Local energies for atoms coupled to cavities on two triangles that share a side

The bonds ⟨ij⟩ are 1–2, 1–3, 2–3, 2–4, 3–4. N bosonic excitations hop by −Σ t(bᵢ†bⱼ + bⱼ†bᵢ). On sites 1 and 4 a two-level atom holds at most one, at energy δ, and elsewhere a cavity holds any number, at energy 0. Enclose the lowest eigenvalue E₀ for
  (a) N = 5; t = 1; δ = −4
  (b) N = 5; t = 1; δ = −6
  (c) N = 5; t = 1; δ = −8

Bounds are rounded outwards (lower ones down, upper ones up). Percentages come from the rounded numbers as printed.

(a) Use the symmetric wavefunction ψ of the N positions, labelled by the sites' occupations. A hop from a site with n bosons then carries a factor n. No off-diagonal element is positive, so by Perron–Frobenius some ground state is nonnegative and has every symmetry. Up to the site permutations (1 4) and (2 3), the amplitudes (with their weights) are ψ₁ on 1400 (20), ψ₂ on 1310 (80), ψ₃ on 1301 (40), ψ₄ on 1220 (60), ψ₅ on 1211 (120), ψ₆ on 0500 (2), ψ₇ on 0410 (10), ψ₈ on 0320 (20). The weight w counts the configurations that share an amplitude, times N!/Π nᵢ!. H is symmetric for the squared norm Σ wψ², and ⟨H⟩ = Σ wψ(Hψ)/Σ wψ². On the amplitudes, H acts as
  (Hψ)₁ = −4ψ₁ − 4ψ₂ − 4ψ₃ − ψ₆ − ψ₇
  (Hψ)₂ = −ψ₁ − 4ψ₂ − ψ₃ − 3ψ₄ − 3ψ₅ − ψ₇ − ψ₈
  (Hψ)₃ = −2ψ₁ − 2ψ₂ − 8ψ₃ − 3ψ₅
  (Hψ)₄ = −4ψ₂ − 4ψ₄ − 4ψ₅ − 2ψ₈
  (Hψ)₅ = −2ψ₂ − ψ₃ − 2ψ₄ − 10ψ₅
  (Hψ)₆ = −10ψ₁ − 5ψ₇
  (Hψ)₇ = −2ψ₁ − 8ψ₂ − ψ₆ − 4ψ₈
  (Hψ)₈ = −4ψ₂ − 6ψ₄ − 2ψ₇ − 3ψ₈
The row sums are −14, −14, −15, −14, −15, −15, −15, −15, so E₀ ≥ −15 (Gershgorin).

For any positive ψ, the lowest level is a weighted average of the entry-by-entry ratios Hψ/ψ, as the overlap of ψ with that nonnegative ground state shows. So the least ratio is a lower bound (Barta), while ⟨H⟩ is an upper bound. ψ = (17, 17, 19, 17, 19, 18, 18, 18) gives Hψ = (−248, −248, −277, −248, −277, −260, −260, −260), with ratios of about −14.59, −14.59, −14.58, −14.59, −14.58, −14.44, −14.44, −14.44. The least gives E₀ ≥ −248/17 ≥ −14.5883, and ⟨H⟩ = (−84320 − 337280 − 210520 − 252960 − 631560 − 9360 − 46800 − 93600)/(5780 + 23120 + 14440 + 17340 + 43320 + 648 + 3240 + 6480) ≤ −14.5705.

ψ = (67, 67, 75, 67, 75, 70, 70, 70) gives Hψ = (−976, −976, −1093, −976, −1093, −1020, −1020, −1020), with ratios of about −14.57, −14.57, −14.57, −14.57, −14.57, −14.57, −14.57, −14.57. The least gives E₀ ≥ −1093/75 ≥ −14.5734, and ⟨H⟩ = (−1307840 − 5231360 − 3279000 − 3923520 − 9837000 − 142800 − 714000 − 1428000)/(89780 + 359120 + 225000 + 269340 + 675000 + 9800 + 49000 + 98000) ≤ −14.5706.

Hence −14.5734 ≤ E₀ ≤ −14.5706, a gap of 0.043% of the trial energy's depth below the best unsymmetrized configuration (at −8). Numerically (uncertified) E₀ ≈ −14.57067, so the lower bound has 98% of the slack.

(b) Now
  (Hψ)₁ = −6ψ₁ − 4ψ₂ − 4ψ₃ − ψ₆ − ψ₇
  (Hψ)₂ = −ψ₁ − 6ψ₂ − ψ₃ − 3ψ₄ − 3ψ₅ − ψ₇ − ψ₈
  (Hψ)₃ = −2ψ₁ − 2ψ₂ − 12ψ₃ − 3ψ₅
  (Hψ)₄ = −4ψ₂ − 6ψ₄ − 4ψ₅ − 2ψ₈
  (Hψ)₅ = −2ψ₂ − ψ₃ − 2ψ₄ − 14ψ₅
  (Hψ)₆ = −10ψ₁ − 5ψ₇
  (Hψ)₇ = −2ψ₁ − 8ψ₂ − ψ₆ − 4ψ₈
  (Hψ)₈ = −4ψ₂ − 6ψ₄ − 2ψ₇ − 3ψ₈
The row sums are −16, −16, −19, −16, −19, −15, −15, −15, so E₀ ≥ −19.

ψ = (2, 2, 3, 2, 3, 2, 2, 2) gives Hψ = (−36, −36, −53, −36, −53, −30, −30, −30), with ratios of about −18, −18, −17.67, −18, −17.67, −15, −15, −15. The least gives E₀ ≥ −18, and ⟨H⟩ = (−1440 − 5760 − 6360 − 4320 − 19080 − 120 − 600 − 1200)/(80 + 320 + 360 + 240 + 1080 + 8 + 40 + 80) = −405/23 ≤ −17.6086.

ψ = (6, 6, 9, 6, 9, 5, 5, 5) gives Hψ = (−106, −106, −159, −106, −159, −85, −85, −85), with ratios of about −17.67, −17.67, −17.67, −17.67, −17.67, −17, −17, −17. The least gives E₀ ≥ −53/3 ≥ −17.6667, and ⟨H⟩ = (−12720 − 50880 − 57240 − 38160 − 171720 − 850 − 4250 − 8500)/(720 + 2880 + 3240 + 2160 + 9720 + 50 + 250 + 500) = −1076/61 ≤ −17.6393.

Hence −17.6667 ≤ E₀ ≤ −17.6393, a gap of 0.49% of the trial energy's depth below the best unsymmetrized configuration (at −12). Numerically E₀ ≈ −17.6408, so the lower bound has 95% of the slack.

(c) Now
  (Hψ)₁ = −8ψ₁ − 4ψ₂ − 4ψ₃ − ψ₆ − ψ₇
  (Hψ)₂ = −ψ₁ − 8ψ₂ − ψ₃ − 3ψ₄ − 3ψ₅ − ψ₇ − ψ₈
  (Hψ)₃ = −2ψ₁ − 2ψ₂ − 16ψ₃ − 3ψ₅
  (Hψ)₄ = −4ψ₂ − 8ψ₄ − 4ψ₅ − 2ψ₈
  (Hψ)₅ = −2ψ₂ − ψ₃ − 2ψ₄ − 18ψ₅
  (Hψ)₆ = −10ψ₁ − 5ψ₇
  (Hψ)₇ = −2ψ₁ − 8ψ₂ − ψ₆ − 4ψ₈
  (Hψ)₈ = −4ψ₂ − 6ψ₄ − 2ψ₇ − 3ψ₈
The row sums are −18, −18, −23, −18, −23, −15, −15, −15, so E₀ ≥ −23.

ψ = (3, 3, 6, 3, 6, 2, 2, 2) gives Hψ = (−64, −64, −126, −64, −126, −40, −40, −40), with ratios of about −21.33, −21.33, −21, −21.33, −21, −20, −20, −20. The least gives E₀ ≥ −64/3 ≥ −21.3334, and ⟨H⟩ = (−3840 − 15360 − 30240 − 11520 − 90720 − 160 − 800 − 1600)/(180 + 720 + 1440 + 540 + 4320 + 8 + 40 + 80) = −4820/229 ≤ −21.0480.

ψ = (10, 10, 19, 10, 19, 7, 7, 7) gives Hψ = (−210, −210, −401, −210, −401, −135, −135, −135), with ratios of about −21, −21, −21.11, −21, −21.11, −19.29, −19.29, −19.29. The least gives E₀ ≥ −401/19 ≥ −21.1053, and ⟨H⟩ = (−42000 − 168000 − 304760 − 126000 − 914280 − 1890 − 9450 − 18900)/(2000 + 8000 + 14440 + 6000 + 43320 + 98 + 490 + 980) ≤ −21.0450.

Hence −21.1053 ≤ E₀ ≤ −21.0480, a gap of 1.1% of the trial energy's depth below the best unsymmetrized configuration (at −16). Numerically E₀ ≈ −21.0502, so the lower bound has 96% of the slack.